Three proposed lower bounds for masses 9, 1 and 4 and charges −1, −1 and 5

In the 3D continuum (ħ = 1), three particles with masses 9, 1 and 4 and charges −1, −1 and 5 have
H = p₁²/18 + p₂²/2 + p₃²/8 + 1/r₁₂ − 5/r₁₃ − 5/r₂₃.
E is the bottom of the spectrum at zero total momentum.
Test these claims.
(a) Particle 1 has at least −450/13, and screens particle 2's attraction from 5 to 4, so E ≥ −450/13 − 0.8·4²/2.
(b) With reduced masses 36/13 and 0.8, the cross term p₁·p₂ vanishes for s orbitals and the repulsion is positive, so E ≥ −450/13 − 10.
(c) Give each attracted particle half of p₃²/8, for reduced masses 72/17 and 8/9, and drop the repulsion: E ≥ −(72/17)·5²/2 − (8/9)·5²/2.

Final and intermediate bounds are rounded outwards (lower ones down, upper ones up) unless marked otherwise, with their coefficients rounded in the safe direction and the masses around a fixed centre up. Gaps come from the printed bounds.

1. A trial state. Any state's mean energy bounds E from above. Put r₁₂ = x + y, r₁₃ = x + z, r₂₃ = y + z, with volume r₁₂r₁₃r₂₃ dx dy dz. For the weight exp(−αx − βy − γz), let Π = αβγ. In units of 1/Π³, the overlap (the integral of 1) is 2(α + β + γ)(αβ + αγ + βγ) − 4Π, and the integral of 1/r₁₂ is 2α²β² + (α + β + γ)Π. By parts, ψ = e^(−F) has ⟨p²⟩ = ⟨∇²F⟩/2. Take ψ = exp(−r₁₂/2 − 11r₁₃/2 − r₂₃).
ψ² has (α, β, γ) = (12, 3, 13), Π = 468 and overlap 2·28·231 − 4·468 = 11064. 1/r₁₂ gives 2·36² + 13104 = 15696, 1/r₁₃ gives 2·156² + 13104 = 61776 and 1/r₂₃ gives 2·39² + 13104 = 16146.
Then p₁² gives (1/2)·15696 + (11/2)·61776 = 347616, p₂² gives (1/2)·15696 + 16146 = 23994 and p₃² gives (11/2)·61776 + 16146 = 355914. The kinetic energy is (1/18)·347616 + (1/2)·23994 + (1/8)·355914 = 303193/4 and the net attraction is −15696 + 5·61776 + 5·16146 = 373914.
Multiplying the exponents by λ gives ⟨H⟩ ≤ 6.85090λ² − 33.7955λ. At λ ≈ 2.467, E ≤ −33.7955²/(4·6.85090) ≤ −41.678.

2. A bound that holds. Since p₃² = (p₁ + p₂)² = 0.6p₁² − 3p₂²/2 + (5/2)(0.4p₁ + p₂)², the kinetic energy is at least that of masses 3.83 and 1.6 around a fixed centre. Without 1/r₁₂ the ground state is exp(−19.15r₁₃ − 8r₂₃), at −383/8 − 20 = −543/8, and the next level is 15 higher. The bare ground state has ⟨r₁₂⟩ = 3/38.3 + 3/16 − (3·19.15² + 7·19.15·8 + 3·8²)/(2·27.15³) ≤ 0.2068, so by Cauchy–Schwarz 1/r₁₂ is at least 1/0.2068 times its projector. That lifts this one state and leaves the next level where it is.
E ≥ −543/8 + min(1/0.2068, 15) ≥ −63.040.

3. The claims.
(a) comes to −41.016 (rounded down), and is false: the trial state lies at least 0.662 below it. By Newton's theorem 1/r₂₃ is the most that a spherical cloud can repel, so this is an upper bound.
(b) comes to about −44.615, which the bounds here don't decide. The argument fails. The term (1/4)p₁·p₂ takes both signs, and a correlated state can make it negative.
(c) comes to −64.053 (rounded down), and is sound. The two atoms don't commute, but a sum of operators is at least the sum of their minima.

Result: −63.040 ≤ E ≤ −41.678. Relative to the trial state's total binding, 41.678, the gaps are 51.3% (Bazley) and 53.7% (claim (c)).